Cutting planes from counting electrons and coupling spins: 5 electrons in 6 orbitals of VCH₃⁺ with its V–C bond stretched to 5.20 Å

VCH₃⁺, with its V–C bond stretched from 2.01 to 5.20 Å. Its heavy atoms lie along y. We keep 5 electrons in 6 localized ROHF/def2-SVP orbitals of the quartet, and freeze the other 26. Filled in the mean field: 1 = σ(V–C). Half filled: 2 = dxy(V), 3 = dxz(V), 4 = d(V). Empty: 5 = d′(V), 6 = σ*(V–C).

H = Σ h_pq E_pq + ½ Σ (pq|rs)(E_pq E_rs − δ_qr E_ps), where E_pq = a_p†a_q + b_p†b_q, and a and b annihilate up and down electrons. Our bounds are for this finite model, defined by these rounded integrals, with h_pq = h_qp, (pq|rs) = (qp|rs) = (rs|pq) and all others zero. All energies are in millihartree.
h11 = −1374, h22 = −2565, h33 = −2564, h44 = −2565, h55 = −2488, h66 = −997, h14 = 9, h15 = 5, h16 = −260, h46 = 3, h56 = 6
(11|11) = 216, (11|22) = 265, (11|33) = 265, (11|44) = 265, (11|55) = 263, (11|66) = 223, (22|22) = 753, (22|33) = 694, (22|44) = 694, (22|55) = 678, (22|66) = 158, (33|33) = 753, (33|44) = 694, (33|55) = 678, (33|66) = 158, (44|44) = 752, (44|55) = 653, (44|66) = 158, (55|55) = 685, (55|66) = 157, (66|66) = 412
(12|12) = 5, (13|13) = 5, (14|14) = 5, (15|15) = 7, (16|16) = 108, (23|23) = 29, (24|24) = 29, (25|25) = 19, (26|26) = 2, (34|34) = 29, (35|35) = 19, (36|36) = 2, (45|45) = 32, (46|46) = 2, (56|56) = 2
(11|14) = −1, (11|15) = −1, (11|16) = −5, (11|46) = −1, (11|56) = −1, (22|14) = −4, (22|16) = 90, (22|45) = 15, (22|46) = −2, (22|56) = −2, (33|14) = −1, (33|16) = 90, (33|45) = −15, (33|56) = −2, (44|14) = −3, (44|15) = −4, (44|16) = 90, (44|46) = −2, (44|56) = −4, (55|14) = −2, (55|15) = 2, (55|16) = 89, (55|46) = −1, (66|14) = −1, (66|15) = −1, (66|16) = −141, (66|45) = 1, (66|46) = −1, (66|56) = −1
(12|24) = −2, (12|25) = 1, (12|26) = 3, (13|34) = 1, (13|35) = 1, (13|36) = 3, (14|45) = −2, (14|46) = 3, (15|56) = 4, (24|25) = −7, (24|26) = −1, (25|26) = 1, (34|35) = 7, (34|36) = 1, (35|36) = 1, (45|46) = −2

How far can a lower bound on the energy E of the lowest quartet be raised by linear inequalities that can be derived by hand, with no new matrix conditions? The variational 2-RDM (two-electron reduced density matrix) lower bound, or bootstrap, is a semidefinite program. Its unknowns are the one- and two-body moments (expectation values), and it minimizes ⟨H⟩ under conditions that the true state meets. The moments that it finds, the minimizer, need not be those of any state. They can be taken real, and averaged over spin rotations and the changes of orbitals' signs that leave H unchanged. For an open shell, averaging over rotations makes the program smaller but the bound weaker. We start with the sum rules ⟨N⟩ = 5, ⟨E_pq N⟩ = 5⟨E_pq⟩ and ⟨S²⟩ = 15/4, and with ⟨O†O⟩ ≥ 0 for every O that removes two electrons (the P condition), adds two (Q) or moves one (G). At each step we try several further conditions, and keep the cheapest that gains at least two thirds as much as the best.

For orbital 1, say, n1 = E11, m1 = 2 − n1, q1 = n1 − 1, S1 is its spin, and z1, s1 and d1 project on zero, single and double occupation. A configuration lists the number of electrons in each orbital. The upper bound comes from a trial state, here the lowest quartet eigenvector, at −6717.012. Its main configurations, with their weights rounded down, are 211100 56.6%, 111101 27.8%, 011102 15.3%, 011111 0.11%, 111110 0.05%. Numbers are computed in floating point unless they are called proved. Proved bounds are rounded outwards. Unproved energies and gains can be off by 1 in their last digit, as we round them so that they add up. Working uses the printed numbers, an expectation value given without working uses the unrounded moments, and a 0 may be a small number rounded.

Step 1. P, Q and G give −6733.602, which leaves a gap of 16.590. We show a few of the moments, rounded, in units of 10⁻³. We mostly pick ones that differ a lot from the trial state's, or that a test below depends on.
moment | meaning | trial state | minimizer
d6 | σ*(V–C) doubly occupied | 153 | 120
n5 | electrons in d′(V) | 2 | 509
n6 | electrons in σ*(V–C) | 586 | 519
m1n5 | holes in σ(V–C) times electrons in d′(V) | 3 | 539
S3·S6 | spin correlation of dxz(V) and σ*(V–C) | −117 | −191
S5·S6 | spin correlation of d′(V) and σ*(V–C) | −1 | −126
E61 | an electron from σ(V–C) to σ*(V–C) | −169 | −260
Against the trial state, the minimizer changes the terms of H that move no electrons by −6.02. Among the others, it saves most on moving an electron from σ(V–C) to σ*(V–C) (−22.11).

To find the numbered tests, we scan thousands of simple inequalities at the minimizer, and pick a few that it breaks, favouring short ones with a large estimated gain. For contrast, we sometimes add one that it meets.

(1) The spin of σ*(V–C) can't pair fully with dxy(V), dxz(V), d(V) and d′(V) at once. They have spin j ≤ 2, and its product with a spin ½ is at least −(j + 1)/2. So S6·(S2 + S3 + S4 + S5) ≥ −(3/2) s6.
⟨(3/2) s6 + S2·S6 + S3·S6 + S4·S6 + S5·S6⟩ = (3/2)(279) + (−190) + (−191) + (−210) + (−126) = −298.5, which is impossible. The trial state gives 70. Mixing in 298.5/368.5 ≈ 81% of the trial state would repair it, so alone it can close at most that much of the gap.

(2) X = m1 − n6, or 2 less the electrons in σ(V–C) and σ*(V–C), takes integer values, so X² ≥ X.
⟨X⟩ = ⟨m1 − n6⟩ = 837 − 519 = 318
⟨X²⟩ = ⟨m1 + n6 + 2 z1 + 2 d6 − 2 m1n6⟩ = 837 + 519 + 2(190) + 2(120) − 2(919) = 138
⟨½X(X − 1)⟩ = ½(138) − ½(318) = −90, which is impossible. The trial state gives 0.

(3) W = 3 S3·S6 + 2 S4·S6 vanishes unless σ*(V–C) has an unpaired electron. If only orbital 3 has one too, W ≥ −9/4, and if only 4 has, W ≥ −3/2. If both have, W is 5/4 in the quartet and −5/4 ± ½√7 in the doublets. So, rounding down, W ≥ −(21/8) s6.
⟨(21/8) s6 + 3 S3·S6 + 2 S4·S6⟩ = (21/8)(279) + 3(−191) + 2(−210) ≈ −261, which is impossible. The trial state gives 152. So alone it can close at most 261/413 ≈ 63% of the gap.

A condition's cost is its number of Lagrange multipliers: one for an equation or inequality, and r(r + 1)/2 for each spin block with r rows, which makes 2034 for P, Q and G. Its gain is the rise in the bound when we add it and solve again.
condition | cost | gain
(1) alone | 1 | 1.478
(2) alone | 1 | 13.656
(3) alone | 1 | 0.123
(1), (2) and (3) | 3 | 13.672
(2) for every choice of orbitals | 15 | 13.739
(3) for every choice of orbitals | 120 | 0.485
We keep (2) alone, and the gap falls to 2.934.

Step 2. The unit is now 10⁻⁴.
moment | meaning | trial state | minimizer
n5 | electrons in d′(V) | 18 | 900
z1 | σ(V–C) empty | 1542 | 2125
m1n5 | holes in σ(V–C) times electrons in d′(V) | 29 | 904
S1·S6 | spin correlation of σ(V–C) and σ*(V–C) | −386 | −837
E61² | a pair from σ(V–C) to σ*(V–C) | −5887 | −6765

(4) While σ(V–C) holds one electron, the other orbitals have spin 1 or 2, to make 3/2 in all. Then S1·S = ½(S² + S1² − (S − S1)²) is 5/4 or −¾. So S1·S ≤ (5/4) s1.
⟨S1·S⟩ = ⟨¾ s1 + S1·S2 + S1·S3 + S1·S4 + S1·S5 + S1·S6⟩ = ¾(1381) + 842 + 723 + 881 + 101 + (−837) ≈ 2746
⟨(5/4) s1 − S1·S⟩ = (5/4)(1381) − 2746 ≈ −1020, which is impossible. The trial state gives 10.3.

(5) The spin of d(V) can couple to σ(V–C) only while that holds one electron, and S1·S4 is −¾ in a singlet and ¼ in a triplet. So S1·S4 ≤ ¼ s1.
⟨¼ s1 − S1·S4⟩ = ¼(1381) − 881 ≈ −536, which is impossible. The trial state gives 107. So alone it can close at most 536/643 ≈ 83% of the gap.

(6) Let T = S1 + S5 + S6, the spin of σ(V–C), d′(V) and σ*(V–C), and X = s6 − s1 − s5. If just 6 is singly occupied, X = 1 and a spin is left over, so T² ≥ ¾. Otherwise X ≤ 0. So T² ≥ ¾X.
⟨T² − ¾X⟩ = ⟨(3/2) s1 + (3/2) s5 + 2 S1·S5 + 2 S1·S6 + 2 S5·S6⟩ = (3/2)(1381) + (3/2)(817) + 2(101) + 2(−837) + 2(−96) = 1633, so it holds. The trial state gives 3437.

(7) X = n5 + n6 − m1, the electrons in σ(V–C), d′(V) and σ*(V–C) less 2, takes integer values, so X² ≥ X.
⟨X⟩ = ⟨n5 + n6 − m1⟩ = 900 + 5391 − 5631 = 660
⟨X²⟩ = ⟨m1 + n5 + n6 + 2 z1 + 2 d5 + 2 d6 − 2 m1n5 − 2 m1n6 + 2 n5n6⟩ = 5631 + 900 + 5391 + 2(2125) + 2(42) + 2(1780) − 2(904) − 2(9296) + 2(443) = 302
⟨½X(X − 1)⟩ = ½(302) − ½(660) = −179, which is impossible. The trial state gives 0.2.

condition | cost | gain
(4) alone | 1 | 0.559
(5) alone | 1 | 0.105
(7) alone | 1 | 0.104
(1) alone | 1 | 0.016
(4) for every choice of orbitals | 6 | 0.561
(7) for every choice of orbitals | 20 | 0.108
(5) for every choice of orbitals | 30 | 0.941
(6) for every choice of orbitals | 60 | 0.000
(3) for every choice of orbitals | 120 | 0.000
The last addition has cut the gain of (1) from 1.478 to 0.016. We keep (5) for every choice of orbitals, and the gap falls to 1.993.

Step 3.
moment | meaning | trial state | minimizer
n5 | electrons in d′(V) | 18 | 1269
q2 | excess electrons in dxy(V) | 0 | −494
q4n5 | excess electrons in d(V) times electrons in d′(V) | −1 | 101
S2·S6 | spin correlation of dxy(V) and σ*(V–C) | −1167 | −487
E61 | an electron from σ(V–C) to σ*(V–C) | −1689 | −1998

(8) Let F be the part of H on dxy(V), d(V) and d′(V), with the mean field of electrons outside (2 in orbital 1, 1 in orbital 3), which makes h22 = −1360.5, h44 = −1360.5, h55 = −1300.5, h24 = 0, h25 = 0 and h45 = −18.5.
Diagonalizing it for each number of electrons and spin that can occur there, and rounding down to eighths, shows that F is at least: (0, 0) 0, (1, ½) −1365.75, (2, 0) −2004.875, (2, 1) −2056.25, (3, ½) −2023.125, (3, 3/2) −2076.5, (4, 0) −1344.625, (4, 1) −1361.625, (5, ½) −1.5, (6, 0) 2087.
With X = n2 + n4 + n5 − 2 and T = S2 + S4 + S5, it follows that F ≥ L = −2028.25 − 333 X + 337 X² − 14 T². This is a subsystem constraint.
As plain numbers, the minimizer has ⟨F⟩ = −2043.59, ⟨X⟩ = 0.0742, ⟨X²⟩ = 0.115 and ⟨T²⟩ = 2.0784, so ⟨F − L⟩ = −2043.59 + 2028.25 + 333(0.0742) − 337(0.115) + 14(2.0784) ≈ −0.29, which is impossible. The trial state gives 0.2. So alone it can close at most 0.29/0.49 ≈ 59% of the gap.

(9) X = −q2 − q3, or 2 less the electrons in dxy(V) and dxz(V), takes integer values, so X² ≥ X.
⟨X⟩ = ⟨−q2 − q3⟩ = −(−494) − (−457) = 951
⟨X²⟩ = ⟨2 − s2 − s3 + 2 q2q3⟩ = 20000 − 9485 − 9522 + 2(−219) = 555
⟨½X(X − 1)⟩ = ½(555) − ½(951) = −198, which is impossible. The trial state gives 0.

(10) An orbital that is empty or doubly occupied acts as a spin ½ (Anderson's pseudospin), which adding a pair flips. W = ¼[(n4 − 1)(n5 − 1) + (E45² + E54²)] is a product of the pseudospins of d(V) and d′(V). It is ¼ or −¾ if neither is singly occupied, and otherwise 0. So W ≤ ¼(1 − s4).
⟨¼(1 − s4) − W⟩ = ⟨¼ + ¼ q4 − ¼ s4 − ¼ q4n5 − ½ E54²⟩ = 2500 + ¼(−33) − ¼(9966) − ¼(101) − ½(0) = −25, which is impossible. The trial state gives 0.3.

condition | cost | gain
(8) alone | 1 | 0.017
(9) alone | 1 | 0.119
(10) alone | 1 | 0.020
(4) alone | 1 | 0.000
(4) for every choice of orbitals | 6 | 0.014
(9) for every choice of orbitals | 15 | 0.160
(10) for every choice of orbitals | 30 | 0.024
We keep (9) alone, and the gap falls to 1.874.

Step 4.
moment | meaning | trial state | minimizer
n6 | electrons in σ*(V–C) | 5862 | 5366
q4n5 | excess electrons in d(V) times electrons in d′(V) | −1 | 137
S2·S6 | spin correlation of dxy(V) and σ*(V–C) | −1167 | −437
S4·S6 | spin correlation of d(V) and σ*(V–C) | −1165 | −456
E61² | a pair from σ(V–C) to σ*(V–C) | −5887 | −6860
Against the trial state, the minimizer changes the terms of H that move no electrons by +21.49. Among the others, it saves most on moving a pair from σ(V–C) to σ*(V–C) (−10.51), then an electron from σ(V–C) to σ*(V–C) (−10.11).

(11) X = m1 − q4 − n6, or 3 less the electrons in σ(V–C), d(V) and σ*(V–C), takes integer values, so X² ≥ X.
⟨X⟩ = ⟨m1 − q4 − n6⟩ = 5523 − (−48) − 5366 = 205
⟨X²⟩ = ⟨1 + m1 + n6 + 2 z1 − s4 + 2 d6 − 2 m1q4 − 2 m1n6 + 2 q4n6⟩ = 10000 + 5523 + 5366 + 2(1990) − 9949 + 2(1832) − 2(166) − 2(9188) + 2(96) = 68
⟨½X(X − 1)⟩ = ½(68) − ½(205) = −68.5, which is impossible. The trial state gives 0.2.

(12) W = ¼[(n4 − 1)(n5 − 1) − (E45² + E54²)] is a product of the pseudospins of d(V) and d′(V). It is ¼ or −¾ if neither is singly occupied, and otherwise 0. So W ≤ ¼(1 − s4).
⟨¼(1 − s4) − W⟩ = ⟨¼ + ¼ q4 − ¼ s4 − ¼ q4n5 + ½ E54²⟩ = 2500 + ¼(−48) − ¼(9949) − ¼(137) + ½(0) = −33.5, which is impossible. The trial state gives 0.3.

A triangle inequality says that the probabilities of an occupation pattern on three spin orbitals and of its opposite have a nonnegative sum.
condition | cost | gain
(11) alone | 1 | 0.058
(12) alone | 1 | 0.063
(10) alone | 1 | 0.055
(11) for every choice of orbitals | 20 | 0.087
(12) for every choice of orbitals | 30 | 0.063
(10) for every choice of orbitals | 30 | 0.057
all triangle inequalities | 440 | 0.068
The last addition has raised the gain of (10) from 0.020 to 0.055. We keep (12) alone, and the gap falls to 1.811.

One more scan finds no promising inequality that differs much from the earlier tests, so we stop.

Erdahl's T1 condition is ⟨O†O + OO†⟩ ≥ 0 for any sum O of products of three annihilators. The three-body terms cancel. T2 is like T1, but for products of a creator followed by two annihilators. T2′ extends T2 by letting each of its two squares add its own single annihilators, on any of the same orbitals, to O.
These four additions cost 33, and close 89% of the gap. Leaving out each addition in turn would lose 14.724, 1.029, 0.163 and 0.063. For comparison, P, Q and G would leave 9.180 with all of T1 at a cost of 2695, or 9.873 with all of T2′ at a cost of 30201. On top of all of T2′, our inequalities would still gain 9.853, so it doesn't imply them all.

For the member of the multiplet with Sz = S, which S₊ annihilates, instead of the average over rotations, P, Q and G alone would cost 5772 and leave an energy gap of 9.819.

For the conditions that we kept, the Lagrange multipliers write H as a constant plus terms with nonnegative expectation values (a sum-of-squares certificate, too long to print). Rounding them and the trial state, checking in exact arithmetic and rounding the result outwards proves −6718.824 ≤ E ≤ −6717.011.
Evaluating the certificate in the trial state shows where the remaining gap is, rounded so as to add up: 0.899 in P, 0.015 in Q, 0.602 in G, 0.006 in (2), 0.288 in (5) for every choice of orbitals and 0.001 in (12). The other condition has under 0.001.